Barta's bound for the XXZ model on a 20-site fragment of the simple cubic lattice

For 20 spins 1/2, H = Σ (SᵢˣSⱼˣ + SᵢʸSⱼʸ + 0.5 SᵢᶻSⱼᶻ) over 36 bonds: 1–2, 1–4, 1–11, 2–3, 2–5, 2–12, 3–6, 3–13, 4–5, 4–14, 5–6, 5–8, 5–15, 6–7, 6–9, 6–16, 7–10, 7–17, 8–9, 8–18, 9–10, 9–19, 10–20, 11–12, 11–14, 12–13, 12–15, 13–16, 14–15, 15–16, 15–18, 16–17, 16–19, 17–20, 18–19, 19–20. Bound the lowest energy E with total Sᶻ = 0, and the step from E to the lowest energy with Sᶻ = 1.

Bounds are rounded outwards (lower ones down, upper ones up) unless marked “about”, and the stars' minima are rounded down. Errors and the step's range come from the printed bounds.

Rotating the sublattice {1,3,5,7,9,12,14,16,18,20} by π about z (Marshall) makes every exchange element −1/2, so E ≥ min Hψ/ψ for any ψ > 0 on the 184,756 configurations with 10 spins down. If a counts antiparallel bonds, ψ = 1 has Hψ/ψ = 4.5 − 0.75a. As a is at most 36 and averages 36×2×10×10/(20×19) = 360/19, −22.5 ≤ E ≤ −9.710.

Take ψ = tᵃ with t = 1.16. Exchanging an antiparallel bond's spins adds −½t^(the change in a) to the diagonal energy. The worst configuration at 15 of the 27 values of a:
a | configurations | down spins of the worst | Hψ/ψ
36 | 2 | {2,4,6,8,10,11,13,15,17,19} | −4.5 − ½(10t⁻⁴ + 8t⁻⁵ + 10t⁻⁶ + 4t⁻⁷ + 4t⁻⁸) ≥ −12.536
31 | 16 | {2,4,6,8,10,11,13,15,17,18} | −3.25 − ½(t⁵ + t⁻¹ + 2t⁻² + t⁻³ + 12t⁻⁴ + 6t⁻⁵ + 6t⁻⁶ + t⁻⁷ + t⁻⁸) ≥ −12.098
29 | 104 | {2,4,6,8,10,12,13,14,17,19} | −2.75 − ½(t³ + t² + t + 2 + t⁻¹ + 4t⁻² + 3t⁻³ + 6t⁻⁴ + 4t⁻⁵ + 5t⁻⁶ + t⁻⁷) ≥ −12.474
27 | 488 | {2,4,6,8,10,11,13,16,17,18} | −2.25 − ½(t⁴ + t³ + t² + t + 1 + 2t⁻¹ + 6t⁻² + 3t⁻³ + 8t⁻⁴ + 3t⁻⁵) ≥ −12.665
25 | 2440 | {1,3,7,8,9,12,14,15,17,19} | −1.75 − ½(2t² + 2t + 6 + 3t⁻¹ + 7t⁻² + 4t⁻³ + t⁻⁴) ≥ −12.708
24 | 5256 | {2,4,5,8,10,11,13,16,17,19} | −1.5 − ½(4t⁴ + 4 + 4t⁻¹ + 6t⁻² + 4t⁻³ + 2t⁻⁴) ≥ −12.909
23 | 8128 | {2,4,5,8,10,11,13,16,17,18} | −1.25 − ½(t⁴ + t³ + 2t² + 2t + 6 + 3t⁻¹ + 5t⁻² + 2t⁻³ + t⁻⁴) ≥ −12.510
21 | 19,240 | {1,2,8,9,10,12,14,15,16,17} | −0.75 − ½(2t³ + 4t² + 3t + 9 + t⁻¹ + 2t⁻²) ≥ −12.417
19 | 27,192 | {1,2,5,6,9,10,12,15,16,17} | −0.25 − ½(2t⁴ + 2t³ + 5t² + 3t + 5 + 2t⁻²) ≥ −11.969
17 | 21,944 | {1,4,5,6,8,9,11,13,16,17} | 0.25 − ½(3t⁴ + 4t³ + 5t² + 2t + 3) ≥ −11.612
15 | 9304 | {2,5,6,7,9,10,11,12,14,15} | 0.75 − ½(t⁵ + 6t⁴ + 5t² + 3t) ≥ −10.837
13 | 2400 | {2,3,5…12} | 1.25 − ½(t⁸ + t⁶ + 5t⁴ + 2t³ + 2t² + t + 1) ≥ −10.121
11 | 256 | {1,2,3,6,7,9…13} | 1.75 − ½(t⁷ + t⁵ + 8t⁴ + t³) ≥ −8.737
9 | 8 | {1,2,4,5,8,9,11,12,14,15} | 2.25 − ½(2t⁶ + 2t⁵ + 3t² + 2t) ≥ −5.466
6 | 4 | {1,2,4,5,8,11,12,14,15,18} | 3 − ½(2t⁸ + 4t⁵) ≥ −4.480
The other values of a give at least −12.838, so E ≥ −12.909. Raising t worsens the row a = 24, and lowering it a = 25. Numerically, those values of a hold 12% and 8.3% of the true state's weight.

For comparison, a star of d bonds with Sᶻ = m has its lowest level at −Δ/4 − ½√((d+1)²/4 + (Δ² − 1)m²) if |m| ≤ (d − 1)/2, where Δ = 0.5 is the zz coupling. Its polarized states, at Δd/4, lie higher. H is the sum of the stars of 3, 4 and 5 bonds around {1,3,5,7,9,12,14,16,18,20}, with the minima −0.125 − 4/4, −0.125 − ½√(2.5² − 0.75×0.5²) and −0.125 − 6/4, so E ≥ −6×1.125 − 2×1.357 − 2×1.625 = −12.714.

The eigenvector certifies −11.26345 ≤ E ≤ −11.26344. Barta's and Rayleigh's bounds, each optimized, with parameters counted after symmetry and errors relative to that upper end:
  tᵃ (1 parameter, 0.4 s): −12.901 (15%) and −10.975 (2.6%)
  a factor per bond (12 parameters, 0.6 s): −12.499 (11%) and −11.052 (1.9%)
  + pairs at distance 2 (27 parameters, 1 s): −12.055 (7.0%) and −11.191 (0.64%)
  + all pairs (50 parameters, 4 s): −11.842 (5.1%) and −11.232 (0.28%)
Rayleigh's best t is about 1.213, and at its unrounded value Barta's bound is about −13.2.

With 9 spins down, such functions give [−11.574, −11.039]. So by them alone the step lies between −11.574 + 11.232 = −0.342 and −11.039 + 11.842 = 0.803, which doesn't even show its sign. That sector's eigenvector certifies [−11.05957, −11.05956], and the two eigenvectors narrow the difference to [0.20387, 0.20389].